Six pairs in 20 uncorrelated levels, with constant pairing

A grain has 20 twofold levels at ε₁, …, ε₂₀ = 0, 0.6, 1.6, 2.3, 3, 4.2, 4.6, 6, 6.2, 8.6, 8.7, 9.7, 12.1, 12.4, 13.1, 13.8, 15.6, 16.9, 17.7, 19. With b_i† creating a pair in level i and n_i = b_i†b_i = 0 or 1, H = Σ 2ε_i n_i − Σ G_ij b_i†b_j, where G_ij = 0.3 for all i and j. Bound the lowest energy E of 12 electrons that are all paired (38,760 states).

Bounds are rounded outwards (lower ones down, upper ones up). Gaps come from the printed numbers.

The best single filling of six levels gives E ≤ 23.4 − 1.8 = 21.6. Second-order perturbation theory lowers that by 0.3²/0.8 + 0.3²/3.2 + 0.3²/3.6 + 0.3²/4 + … (84 terms) ≈ 0.641, to 20.959, which the bounds below show to be over E. ⟨H⟩ is linear in the positive matrix P_ij = ⟨b_i†b_j⟩ of trace 6, and a single pair's energies are ≥ −0.71, 0.83, 2.78, 4.26, …, so E ≥ 6·(−0.71) = −4.26. Yang's cap of 6·15/20 = 9/2 on P's eigenvalues gives E ≥ (9/2)·(−0.71) + (3/2)·0.83 ≥ −1.95.

Projected BCS gives E ≤ 20.416 and diagonalization gives E ≤ 20.311, a gain of 1.289 on the single filling, and gaps are shares of that. Minimizing ⟨H⟩ under more and more conditions that every state obeys (⪰ 0 marks a Gram matrix) gives lower bounds:
(1) P ⪰ 0, ⟨n_i⟩ ≤ 1 and Σ⟨n_i⟩ = 6 (210 moments, 70 ms): E ≥ 7.351, gap 1005%. This optimum has |P(1,2)| = 1.00, above √((1 − ⟨n₁⟩)(1 − ⟨n₂⟩)) = √((1 − 1.00)(1 − 1.00)), which (2) forbids.
(2) Holes, ⟨b_i b_j†⟩ ⪰ 0 (210 moments, 80 ms): E ≥ 20.067, gap 19%.
(3) Positive density matrices for all 190 sets of two levels (400 moments, 0.6 s): E ≥ 20.067, no gain to these digits.
(4) ⟨n_i n_j⟩ ⪰ 0 and Σ_j ⟨n_i n_j⟩ = 6⟨n_i⟩ (400 moments, 0.7 s): E ≥ 20.243, gap 5.3%. This optimum violates (5), with the eigenvalue −0.019 at k = 6.
(5) The 40 matrices ⟨m b_i†b_j + (1 − m) b_j b_i†⟩ ⪰ 0, with m = n_k or 1 − n_k and i, j ≠ k (400 moments, 1 s): E ≥ 20.246, gap 5.0%.
At (5), dropping (2) gives 20.238, (3) gives 20.073 and (4) gives 20.192.

Some of the moments at some of these optima (uncertified), beside the trial states':
optimum | (1) | (2) | (4) | projected BCS | diagonalization
⟨n₁⟩ | 1.00 | 0.98 | 0.98 | 0.99 | 0.99
⟨n₃⟩ | 1.00 | 0.95 | 0.97 | 0.97 | 0.97
⟨n₄⟩ | 1.00 | 0.93 | 0.96 | 0.96 | 0.96
⟨n₅⟩ | 1.00 | 0.87 | 0.93 | 0.93 | 0.93
⟨n₆⟩ | 0.37 | 0.63 | 0.70 | 0.75 | 0.71
⟨n₇⟩ | 0.26 | 0.37 | 0.30 | 0.25 | 0.29
⟨n₈⟩ | 0.10 | 0.11 | 0.06 | 0.06 | 0.06
⟨n₉⟩ | 0.09 | 0.09 | 0.05 | 0.05 | 0.05
⟨n₁₀⟩ | 0.04 | 0.02 | 0.02 | 0.01 | 0.01
⟨n₂₀⟩ | 0.01 | 0.002 | 0.002 | 0.001 | 0.002
P(6,1) | 0.61 | 0.08 | 0.05 | 0.06 | 0.05
P(6,5) | 0.61 | 0.22 | 0.12 | 0.12 | 0.12
P(6,7) | 0.31 | 0.47 | 0.41 | 0.32 | 0.37
P(6,8) | 0.20 | 0.24 | 0.15 | 0.16 | 0.16
P(6,20) | 0.04 | 0.03 | 0.02 | 0.03 | 0.02
P's top eigenvalue | 6.00 | 1.85 | 1.51 | 1.47 | 1.47

So E is 20.246 to 20.311, with the lower bound from step (5), whose own certificate isn't printed. Other sectors are bounded by separate runs of step (5) and of the trial states. With levels 6 and 7 blocked by single electrons (energy 4.2 + 4.6) and five pairs in the rest, the total is 21.815 to 21.822. Breaking that pair changes the energy by 1.504 to 1.576, against 0.4 without interaction. With levels 5 and 7 blocked by single electrons (energy 3 + 4.6) and five pairs in the rest, the total is 22.941 to 22.953. Breaking that pair changes the energy by 2.630 to 2.707, against 1.6 without interaction.